The one-dimensional soft-Coulomb model of Li–H

Four electrons on a continuous line repel by w(r) = 1/√(r² + 1), in atomic units. Fixed nuclei of charges 3 and 1 at x = −2.5 and 2.5 attract each with v(x) = −3/√((x + 2.5)² + 1) − 1/√((x − 2.5)² + 1). E is the lowest singlet, and E′ the second singlet. Nuclear repulsion is not included.

Bounds, including those on v and orbital energies, are rounded outwards (lower ones down, upper ones up). Gaps come from the printed numbers.

Cutting the line at ±25 with Neumann conditions can only lower E, and v ≥ −0.170 outside. With one, two, three or four electrons out there, their repulsion dropped and the rest bounded as below, the energy is at least −5.170 − 0.170 = −5.340, −4.301 − 2 × 0.170 = −4.641, −2.537 − 3 × 0.170 = −3.047 or −4 × 0.170 = −0.680. So a lower bound for |x| < 25 holds on the whole line, up to −5.340.

At the nuclei, v(−2.5) = −3 − 1/√26 = −3.196 and v(2.5) = −3/√26 − 1 = −1.588. Inside the cuts, orbitals 1 to 6 have energies of at least −2.537, −1.591, −1.307, −1.044, −0.773, −0.591. Dropping w gives E ≥ −2 × 2.537 − 2 × 1.591 = −8.256.

A preliminary trial state gives E ≤ −5.48. Bazley's inequality w ≥ P[P(w + c)⁻¹P]⁻¹P − c holds for any projection P and shift c > 0. If P keeps the orbital products with energy under the cutoff −5.48 + 6c, all others stay at or above −5.48, and a finite matrix gives the bound. Projected singly, the pairs in the orbitals (1,1,2,2), even or odd under exchange, would trade means for harmonic means:
pair | number | ⟨w⟩ | 1/⟨1/(w + 0.05)⟩ − 0.05
(1,1) even | 1 | 0.792 | 0.742
(1,2) odd | 3 | 0.594 − 0.085 ≈ 0.509 | 0.457
(1,2) even | 1 | 0.594 + 0.085 ≈ 0.679 | 0.586
(2,2) even | 1 | 0.563 | 0.446
First order is about −8.256 + 0.792 + 3 × 0.509 + 0.679 + 0.563 ≈ −4.695. The cutoff −5.18 keeps 332 singlets and gives −5.508. The best trial state's main configurations in the first eight orbitals have these uncertified weights.
orbitals | energy | in that matrix's lowest state | in the best trial state
(1,1,2,3) | −2 × 2.537 − 1.591 − 1.307 = −7.972 | 0.5529 | 0.5489
(1,1,2,4) | −2 × 2.537 − 1.591 − 1.044 = −7.709 | 0.1548 | 0.1516
(1,1,2,2) | −2 × 2.537 − 2 × 1.591 = −8.256 | 0.0892 | 0.0885
(1,1,3,4) | −2 × 2.537 − 1.307 − 1.044 = −7.425 | 0.0546 | 0.0550
(1,1,3,3) | −2 × 2.537 − 2 × 1.307 = −7.688 | 0.0375 | 0.0411
(1,1,3,6) | −2 × 2.537 − 1.307 − 0.591 = −6.972 | 0.0291 | 0.0295
(1,1,2,5) | −2 × 2.537 − 1.591 − 0.773 = −7.438 | 0.0157 | 0.0149
all others | – | 0.0662 | 0.0705

Rayleigh–Ritz with walls at ±25 gives upper bounds, and gaps are relative to w's effect, 2.77.
c | cutoff | Neumann states | lower | upper | gap | time
0.05 | −5.18 | 332 | −5.508 | −5.488 | 0.72% | 0.31 s
0.2 | −4.28 | 1047 | −5.4979 | −5.4900 | 0.29% | 1.1 s
So −5.4979 ≤ E ≤ −5.4900. Removing electrons in turn (the least spin is lowest, by Lieb–Mattis) leaves [Li–H]⁺ in [−5.1674, −5.1639], costing 0.3226 to 0.3340, then [Li–H]²⁺ in [−4.29996, −4.29977], costing 0.86394 to 0.86763, then [Li–H]³⁺ in [−2.53650, −2.53649], costing 1.76327 to 1.76347.

The same method encloses the other state.
state | bound without w (inside the cuts) | main orbitals and weight | lower | upper | minus E
second singlet | −7.972 | (1,1,3,3), 58% | −5.3688 | −5.3608 | [0.1212, 0.1371]

Moving the two nuclei gives:
distance | nuclear repulsion | that plus E | E′ − E
4 | 3w(4) = 0.7276 | [−4.9357, −4.9260] | [0.1566, 0.1813]
4.5 | 3w(4.5) = 0.6508 | [−4.9228, −4.9128] | [0.1326, 0.1586]
5 | 3w(5) = 0.58835 | [−4.9096, −4.9016] | [0.1212, 0.1371]
5.5 | 3w(5.5) = 0.5367 | [−4.907, −4.891] | [0.101, 0.132]
6.5 | 3w(6.5) = 0.4562 | [−4.897, −4.881] | [0.093, 0.124]